One electron on the bare nuclei of C₂H₃ClFNO (SMILES NC(=O)C(F)Cl)

The 9 nuclei of C₂H₃ClFNO are fixed by this idealized Z-matrix, in bohr and degrees:
N1
C2 N1 2.6
O3 C2 2.3 N1 120
C4 C2 2.9 N1 116 O3 180
F5 C4 2.6 C2 112 N1 −10
Cl6 C4 3.35 C2 109 N1 110
H7 N1 1.9 C2 121 O3 170
H8 N1 1.9 C2 118 O3 5
H9 C4 2.05 C2 110 N1 −130
One nonrelativistic electron in ℝ³ has H = −½Δ − Σ Zᵢ/rᵢ in atomic units. We enclose the deepest levels of this ion, C₂H₃ClFNO⁵⁵⁺.

Bounds are rounded outwards (lower ones down, upper ones up). Percentages come from the printed numbers.

Near a nucleus Z, the other 8 attract by Φ + U₁ + U₂ + …, where the multipole Uₗ has the angular mean square (Mₗrˡ)²/(2l+1), so M₁ is the field. Its 1s level should be near e = −Z²/2 − Φ. Distances are shown rounded, but all sums use them unrounded.
F5: Φ = 7/5.03 + 6/4.56 + 8/6.72 + 6/2.6 + 17/4.85 + 1/4.35 + 1/6.93 + 1/3.77 ≈ 10.352, so e ≈ −50.852. The fields, 0.89 from C4, 0.72 from Cl6, 0.29 from C2, 0.28 from N1 and 4 more, combine to M₁ = 2.07; M₂ = 0.448 and M₃ = 0.132.
Cl6: Φ = 7/6.85 + 6/5.09 + 8/6.11 + 6/3.35 + 9/4.85 + 1/7.02 + 1/8.34 + 1/4.47 ≈ 7.642, so e ≈ −152.142. The fields, 0.53 from C4, 0.38 from F5, 0.23 from C2, 0.21 from O3 and 4 more, combine to M₁ = 1.42; M₂ = 0.268 and M₃ = 0.056.

Cutting space into disjoint balls and their exterior, with Neumann conditions, lowers every level. For a nucleus alone in a ball of radius d, the slopes of hydrogen's regular s and p solutions at Zd give floors, in units of Z²: Cl (d = 0.9) has its first two levels above −0.501×289 and −0.126×289; F (d = 1.1) has its first two levels above −0.501×81 and −0.142×81; O (d = 0.6) has no level under −0.509×64; N (d = 0.7) has no level under −0.508×49; C (d = 0.7) has no level under −0.522×36; H (d = 0.5) has no level under −3.056. In Cl6's ball the others attract by at most Σ Z/(distance − 0.9) ≈ 7/5.95 + 6/4.19 + 8/5.21 + 6/2.45 + 9/3.95 + 1/6.12 + 1/7.44 + 1/3.57, which rounds up to 9.5. The exterior's potential is harmonic, so it is lowest on some ball's surface. For each ball, here are that attraction, the floors under its first two levels, and the floor under the potential on its surface.
ball | others | first | second | surface
N1 | 13.7 | −38.6 | – | −23.7
C2 | 18.6 | −37.4 | – | −27.2
O3 | 12.2 | −44.8 | – | −25.6
C4 | 18.9 | −37.7 | – | −27.5
F5 | 14.4 | −55.0 | −26.0 | −22.6
Cl6 | 9.5 | −154.3 | −46.0 | −28.4
H9 (the worst H) | 15.9 | −19.0 | – | −17.9
So at most 2 levels lie under ρ = −46, set by Cl6's second level, and the ground energy is at least −154.3, against −1568 for the united atom. The balls tried give no ρ a full hartree above the 1s levels of C, N and O, so those aren't enclosed.

With that count, Temple's lower bound lies about σ²/(−46 − e) under the energy of a trial function with variance σ². A plain 1s has σ² ≈ M₁²/Z² + 9M₂²/2Z⁴ + 45M₃²/Z⁶. The factor 1 + Σ Uₗ(1/(lZ²) + r/((l+1)Z)), over l ≤ L, cancels those multipoles and gains about 9M₁²/4Z⁴ + 15M₂²/2Z⁶ + 525M₃²/8Z⁸.
F5: σ² ≈ 2.07²/81 + 0.448²/1458 + 0.132²/11810 ≈ 0.053, and with every remainder bounded it is at most 0.053, costing 0.053/4.85 = 0.011. Polarizing gains 0.0015 + 2.8×10⁻⁶ + 2.7×10⁻⁸, and leaves σ² ≤ 0.00022, 1.9×10⁻⁵, 1.6×10⁻⁵ for L = 1, 2, 3.
Cl6: σ² ≈ 1.42²/289 + 0.268²/18560 + 0.056²/536390 ≈ 0.0070, and with every remainder bounded it is at most 0.0070, costing 0.0070/106 = 6.6×10⁻⁵. Polarizing gains 5.4×10⁻⁵ + 2.2×10⁻⁸ + 3.0×10⁻¹¹, and leaves σ² ≤ 4.3×10⁻⁶, 2.8×10⁻⁸, 2.2×10⁻⁸ for L = 1, 2, 3.

Lehmann's method treats the 2 functions together: if (H−λ)(H−ρ) is negative on the span of m of them, m levels lie between λ and ρ. Terms between sites are bounded by Cauchy–Schwarz. This and Ritz's upper bounds take 0.2 s of interval arithmetic. The table has each level's enclosure without polarization, its widths before rounding as L grows, and the best enclosure.
level | near | L=0 | widths at L=1, 2, 3 | best | width/Φ
1 | Cl6 | [−152.142460, −152.142393] | 4×10⁻⁸, 2×10⁻¹⁰, 2×10⁻¹⁰ | [−152.142447794, −152.142447793] | 1×10⁻⁸%
2 | F5 | [−50.863, −50.851] | 4×10⁻⁵, 3×10⁻⁶, 3×10⁻⁶ | [−50.852994, −50.852990] | 4×10⁻⁵%

To more digits F5's e is in [−50.8515200, −50.8515199], so level 2 lies between 0.00147 and 0.00148 below it. The balls' −154.3 was 1.4% too low.